Which occupied and virtual blocks of T1 and T2 matter: one C–C π bond and one C–C σ bond of allyl alcohol with its C1–C2 bond stretched to 2.50 Å

Allyl alcohol (C₃H₆O, SMILES C=CCO, with its heavy atoms numbered from the left), with its C1–C2 bond stretched from 1.32 to 2.50 Å. Bond lengths in Å: C2–C3 1.50. We keep 4 electrons in 4 localized RHF/6-31G orbitals, and freeze the other 28. Filled in the mean field: 1 = σ(C2–C3), 2 = π(C1–C2). Empty: 3 = π*(C1–C2), 4 = σ*(C2–C3).

H = Σ h_pq E_pq + ½ Σ (pq|rs)(E_pq E_rs − δ_qr E_ps), where E_pq = a_p†a_q + b_p†b_q, and a and b annihilate up and down electrons. Our bounds are for this finite model, defined by these rounded integrals, with h_pq = h_qp, (pq|rs) = (qp|rs) = (rs|pq) and all others zero. All energies are in millihartree.
h11 = −2153, h22 = −1264, h33 = −1166, h44 = −1154, h12 = 5, h14 = −127, h23 = 301, h24 = 2
(11|11) = 698, (11|22) = 343, (11|33) = 323, (11|44) = 629, (22|22) = 359, (22|33) = 373, (22|44) = 326, (33|33) = 414, (33|44) = 312, (44|44) = 618
(12|12) = 26, (13|13) = 19, (14|14) = 150, (23|23) = 167, (24|24) = 14, (34|34) = 15
(11|12) = −2, (11|13) = −1, (11|14) = 16, (11|23) = −147, (11|34) = 2, (22|12) = −2, (22|13) = 1, (22|14) = 64, (22|23) = −29, (22|24) = −2, (22|34) = 1, (33|12) = −1, (33|13) = 1, (33|14) = 61, (33|23) = 19, (33|24) = −2, (44|12) = −2, (44|13) = −1, (44|14) = −11, (44|23) = −135, (44|24) = 1, (44|34) = 2
(12|13) = −22, (12|23) = 2, (12|24) = 16, (12|34) = −18, (13|24) = −15, (13|34) = 16, (14|23) = −45, (14|24) = −1, (14|34) = −1, (23|24) = −1, (23|34) = −2, (24|34) = −13

We want the energy E of the lowest singlet to within 0.05, using only some blocks of the three-index conditions. A block takes each factor from one class of the mean field's orbitals: occupied (o), {1,2}; virtual (v), {3,4}. The variational 2-RDM (two-electron reduced density matrix) lower bound, or bootstrap, is a semidefinite program. Its unknowns are the one- and two-body moments (expectation values), and it minimizes ⟨H⟩ under conditions that the true state meets. The moments that it finds, the minimizer, need not be those of any state. They can be taken real, and averaged over spin rotations. We start with the sum rules ⟨N⟩ = 4, ⟨E_pq N⟩ = 4⟨E_pq⟩ and ⟨S²⟩ = 0, and with ⟨O†O⟩ ≥ 0 for every O that removes two electrons (the P condition), adds two (Q) or moves one (G). At each step we try further conditions, shortlist them, and from that list keep the cheapest that meets the target, or else the cheapest that gains at least three quarters as much as the best. A new block can be a matrix of its own, or share one with other blocks, which adds the entries between them. If it joins the last matrix that we kept, we count only the rise in cost.

For orbital 1, say, α1 = a1†a1, β1 = b1†b1, α1′ = 1 − α1, n1 = E11, m1 = 2 − n1, S1 is its spin, and d1 projects on double occupation. A configuration lists the number of electrons in each orbital. The upper bound comes from a trial state, here the lowest singlet eigenvector, at −4573.282. Its main configurations, with their weights rounded down, are 2200 71.7%, 2020 26.3%, 2110 1.0%, 0202 0.45%, 1111 0.25%, 0022 0.17%. Numbers are computed in floating point unless they are called proved. Proved bounds are rounded outwards. Unproved energies and gains can be off by 1 in their last digit, as we round them so that they add up. Working uses the printed numbers, an expectation value given without working uses the unrounded moments, and a 0 may be a small number rounded.

Step 1. P, Q and G give −4574.920, which leaves a gap of 1.638. We show a few of the moments, rounded, in units of 10⁻⁴. We mostly pick ones that differ a lot from the trial state's, or that a test below depends on.
moment | meaning | trial state | minimizer
d4 | σ*(C2–C3) doubly occupied | 64 | 84
m1n4 | holes in σ(C2–C3) times electrons in σ*(C2–C3) | 280 | 335
S1·S2 | spin correlation of σ(C2–C3) and π(C1–C2) | −18 | 0
S3·S4 | spin correlation of π*(C1–C2) and σ*(C2–C3) | −19 | −1
E41² | a pair from σ(C2–C3) to σ*(C2–C3) | −1586 | −1730
E21E43 | electrons from σ(C2–C3) to π(C1–C2) and from π*(C1–C2) to σ*(C2–C3) | 578 | 668
E41E32 | electrons from σ(C2–C3) to σ*(C2–C3) and from π(C1–C2) to π*(C1–C2) | 311 | 503
Against the trial state, the minimizer changes the terms of H that move no electrons by +1.82. Among the others, it saves most on moving a pair from σ(C2–C3) to σ*(C2–C3) (−2.16), then two electrons from σ(C2–C3) and π(C1–C2) to π*(C1–C2) and σ*(C2–C3) (−1.58).

To find the numbered tests, we scan thousands of simple three-index inequalities at the minimizer, and pick a few that it breaks, favouring short ones with a large estimated gain.

Erdahl's T1 condition is ⟨O†O + OO†⟩ ≥ 0 for any sum O of products of three annihilators. The three-body terms cancel.
(1) This tests the amplitude for moving two electrons from σ(C2–C3) and π*(C1–C2) to π(C1–C2) and σ*(C2–C3) with the T1 operators u = a1b2a4, v = b1a2a4 and w = a1b1a3, writing (u,v) for ⟨u†v + vu†⟩.
(u,u) = ⟨α1β2α4 + α1′β2′α4′⟩ = ⟨α4 + α1′β2′ − α1′α4 − β2′α4⟩ = 84 + 37 − 84 − 37 = 0
(v,v) = ⟨β1α2α4 + β1′α2′α4′⟩ = ⟨α4 + β1′α2′ − β1′α4 − α2′α4⟩ = 84 + 37 − 84 − 37 = 0
(w,w) = ⟨α1β1α3 + α1′β1′α3′⟩ = ⟨α3 + α1′β1′ − α1′α3 − β1′α3⟩ = 2706 + 84 − 37 − 37 = 2716
(u,v) = ⟨−a1†b2†b1a2⟩ = 0
(u,w) = ⟨a4†b2†b1a3⟩ = 171
(v,w) = ⟨−a2†a4†a3a1⟩ = −163
For O = 8u − 7v − w, (O,O) = 64(0) + 49(0) + 2716 − 112(0) − 16(171) + 14(−163) = −2302, which is impossible. The trial state gives 1211.

T2 is like T1, but for products of a creator followed by two annihilators.
(2) This tests the amplitude for moving a pair from π(C1–C2) to π*(C1–C2) with the T2 operators u = b4†a1a4, v = b3†a2a4 and w = b2†a3a4.
(u,u) = ⟨α1α4β4′ + α1′α4′β4⟩ = ⟨α4 − α1′α4 + α1′β4 − α4β4⟩ = 84 − 84 + 84 − 84 = 0
(v,v) = ⟨α2β3′α4 + α2′β3α4′⟩ = ⟨α4 + α2′β3 − α2′α4 − β3α4⟩ = 84 + 2651 − 37 − 37 = 2661
(w,w) = ⟨β2′α3α4 + β2α3′α4′⟩ = ⟨1 − β2′ − α3 − α4 + β2′α3 + β2′α4 + α3α4⟩ = 10000 − 2706 − 2706 − 84 + 2651 + 37 + 37 = 7229
(u,v) = ⟨−a2†b4†b3a1⟩ = −171
(u,w) = ⟨−a3†b4†b2a1⟩ = −260
(v,w) = ⟨−a3†b3†b2a2⟩ = 4378
For O = 6u + 2v − w, (O,O) = 36(0) + 4(2661) + 7229 + 24(−171) − 12(−260) − 4(4378) = −623, which is impossible. The trial state gives 62.

A condition's cost is its number of Lagrange multipliers: one for an equation or inequality, and r(r + 1)/2 for each spin block with r rows, which makes 424 for P, Q and G. Its least eigenvalue is that of its matrix at the current minimizer, in the moments' units, with a row for each distinct product of operators. Its gain is the rise in the bound when we add it and solve again.
condition | cost | least eigenvalue | gain
T1 on ooo | 3 | 7229 | 0.000
T1 on oov | 39 | −23 | 0.794
T1 on ovv | 39 | −23 | 0.652
T1 on vvv | 3 | 7229 | 0.000
T2 on o†oo | 39 | −0.01 | 0.000
T2 on o†ov | 172 | −23 | 0.794
T2 on o†vv | 39 | 7209 | 0.000
T2 on v†oo | 39 | 7209 | 0.000
T2 on v†ov | 172 | −23 | 0.652
T2 on v†vv | 39 | −0.04 | 0.000
We keep T1 on oov, and the gap falls to 0.844.

Step 2.
moment | meaning | trial state | minimizer
m1m2 | holes in σ(C2–C3) times holes in π(C1–C2) | 97 | 120
m2n4 | holes in π(C1–C2) times electrons in σ*(C2–C3) | 98 | 125
E42² | a pair from π(C1–C2) to σ*(C2–C3) | −30 | −330
E21E43 | electrons from σ(C2–C3) to π(C1–C2) and from π*(C1–C2) to σ*(C2–C3) | 578 | 738
E41E32 | electrons from σ(C2–C3) to σ*(C2–C3) and from π(C1–C2) to π*(C1–C2) | 311 | 457

(3) This tests the amplitude for moving two electrons from σ(C2–C3) and π(C1–C2) to π*(C1–C2) and σ*(C2–C3) with the T1 operators u = a1b2a4, v = a1b1a3 and w = a3a4b4.
(u,u) = ⟨α1β2α4 + α1′β2′α4′⟩ = ⟨α4 + α1′β2′ − α1′α4 − β2′α4⟩ = 82 + 36 − 73 − 30 = 15
(v,v) = ⟨α1β1α3 + α1′β1′α3′⟩ = ⟨α3 + α1′β1′ − α1′α3 − β1′α3⟩ = 2711 + 67 − 31 − 28 = 2719
(w,w) = ⟨α3α4β4 + α3′α4′β4′⟩ = ⟨1 − α3 − α4 − β4 + α3α4 + α3β4 + α4β4⟩ = 10000 − 2711 − 82 − 82 + 24 + 35 + 70 = 7254
(u,v) = ⟨a4†b2†b1a3⟩ = 200
(u,w) = ⟨−a3†b4†b2a1⟩ = −307
(v,w) = ⟨a4†b4†b1a1⟩ = −791
For O = 20u − v + w, (O,O) = 400(15) + 2719 + 7254 − 40(200) + 40(−307) − 2(−791) = −2725, which is impossible. The trial state gives 1445.

From here on we list a block on its own only if its least eigenvalue is negative, and among the six lowest for single blocks. We try only a few shared matrices: up to five that add a block to the last matrix that we kept and, from step 3, up to two that pair new blocks of the other type, T1 or T2. Where there are more to choose from, we compare their least eigenvalues, and favour low ones. We solve with 12 conditions, and list 5.
condition | cost | least eigenvalue | gain
T1 on ovv | 39 | −8.2 | 0.020
T2 on v†ov | 172 | −8.2 | 0.020
T1 on oov and ooo in one matrix | 19 | −1.1 | 0.034
T1 on oov and ovv in one matrix | 107 | −10 | 0.100
T1 on oov and vvv in one matrix | 19 | −19 | 0.655
The last addition has cut the gain of T1 on ovv from 0.652 to 0.020. We keep T1 on oov and vvv in one matrix, and the gap falls to 0.189.

Step 3. The unit is now 10⁻⁵.
moment | meaning | trial state | minimizer
n3 | electrons in π*(C1–C2) | 54369 | 54313
m1m2 | holes in σ(C2–C3) times holes in π(C1–C2) | 975 | 522
m2n4 | holes in π(C1–C2) times electrons in σ*(C2–C3) | 983 | 524
n3n4 | electrons in π*(C1–C2) times electrons in σ*(C2–C3) | 978 | 503
E41E32 | electrons from σ(C2–C3) to σ*(C2–C3) and from π(C1–C2) to π*(C1–C2) | 3114 | 3635

(4) This tests the amplitude for moving an electron from π(C1–C2) to π*(C1–C2) with the T1 operators u = a1a2b3, v = a1a4b4 and w = a1a2b2.
(u,u) = ⟨α1α2β3 + α1′α2′β3′⟩ = ⟨β3 + α1′α2′ − α1′β3 − α2′β3⟩ = 521
(v,v) = ⟨α1α4β4 + α1′α4′β4′⟩ = ⟨α1′ − α1′α4 − α1′β4 + α4β4⟩ = 15
(w,w) = ⟨α1α2β2 + α1′α2′β2′⟩ = ⟨1 − α1′ − α2′ − β2′ + α1′α2′ + α1′β2′ + α2′β2′⟩ = 71665
(u,v) = ⟨a4†b4†b3a2⟩ = −10
(u,w) = ⟨b3†b2 − b3†b2α1′ − b3†b2α2′⟩ = 6138
(v,w) = ⟨a4†b4†b2a2⟩ = −250
For O = 12u − 5v − w, (O,O) = 144(521) + 25(15) + 71665 − 120(−10) − 24(6138) + 10(−250) = −1548, which is impossible. The trial state gives 934.

We solve with 12 conditions, and list 4.
condition | cost | least eigenvalue | gain
T1 on oov, vvv and ooo in one matrix | 23 | −14 | 0.024
T1 on oov, vvv and ovv in one matrix | 123 | −40 | 0.132
T2 on o†vv and v†ov in one matrix | 355 | −22 | 0.012
T2 on o†ov and o†vv in one matrix | 355 | −18 | 0.011
We keep T1 on oov, vvv and ovv in one matrix, and the gap falls to 0.057.

Step 4.
moment | meaning | trial state | minimizer
m1m2 | holes in σ(C2–C3) times holes in π(C1–C2) | 975 | 389
m1n3 | holes in σ(C2–C3) times electrons in π*(C1–C2) | 981 | 398
n3n4 | electrons in π*(C1–C2) times electrons in σ*(C2–C3) | 978 | 390
E41² | a pair from σ(C2–C3) to σ*(C2–C3) | −15861 | −15899
E41E32 | electrons from σ(C2–C3) to σ*(C2–C3) and from π(C1–C2) to π*(C1–C2) | 3114 | 3281
Against the trial state, the minimizer changes the terms of H that move no electrons by +0.138. Among the others, it saves most on moving two electrons from σ(C2–C3) and π(C1–C2) to π*(C1–C2) and σ*(C2–C3) (−0.145), then a pair from σ(C2–C3) to σ*(C2–C3) (−0.057), then an electron from π(C1–C2) to π*(C1–C2) (−0.056).

We solve with 10 conditions, and list 3.
condition | cost | least eigenvalue | gain
T1 on oov, vvv, ovv and ooo in one matrix | 39 | −6.4 | 0.015
T2 on o†vv and v†ov in one matrix | 355 | −0.89 | 0.002
T2 on o†ov and o†vv in one matrix | 355 | −0.35 | 0.001
We keep T1 on oov, vvv, ovv and ooo in one matrix, and the gap falls to 0.042.

T2′ extends T2 by letting each of its two squares add its own single annihilators, on any of the same orbitals, to O.
These four additions cost 220, and meet the target. For comparison, P, Q and G would leave 0.042 with all of T1 at a cost of 220, or 0.001 with all of T2′ at a cost of 2928.

For the conditions that we kept, the Lagrange multipliers write H as a constant plus terms with nonnegative expectation values (a sum-of-squares certificate, too long to print). Rounding them and the trial state, checking in exact arithmetic and rounding the result outwards proves −4573.324 ≤ E ≤ −4573.281.
Evaluating the certificate in the trial state shows where the remaining gap is, rounded so as to add up: 0.011 in P, 0.017 in Q, 0.011 in G and 0.003 in T1 on oov, vvv, ovv and ooo in one matrix.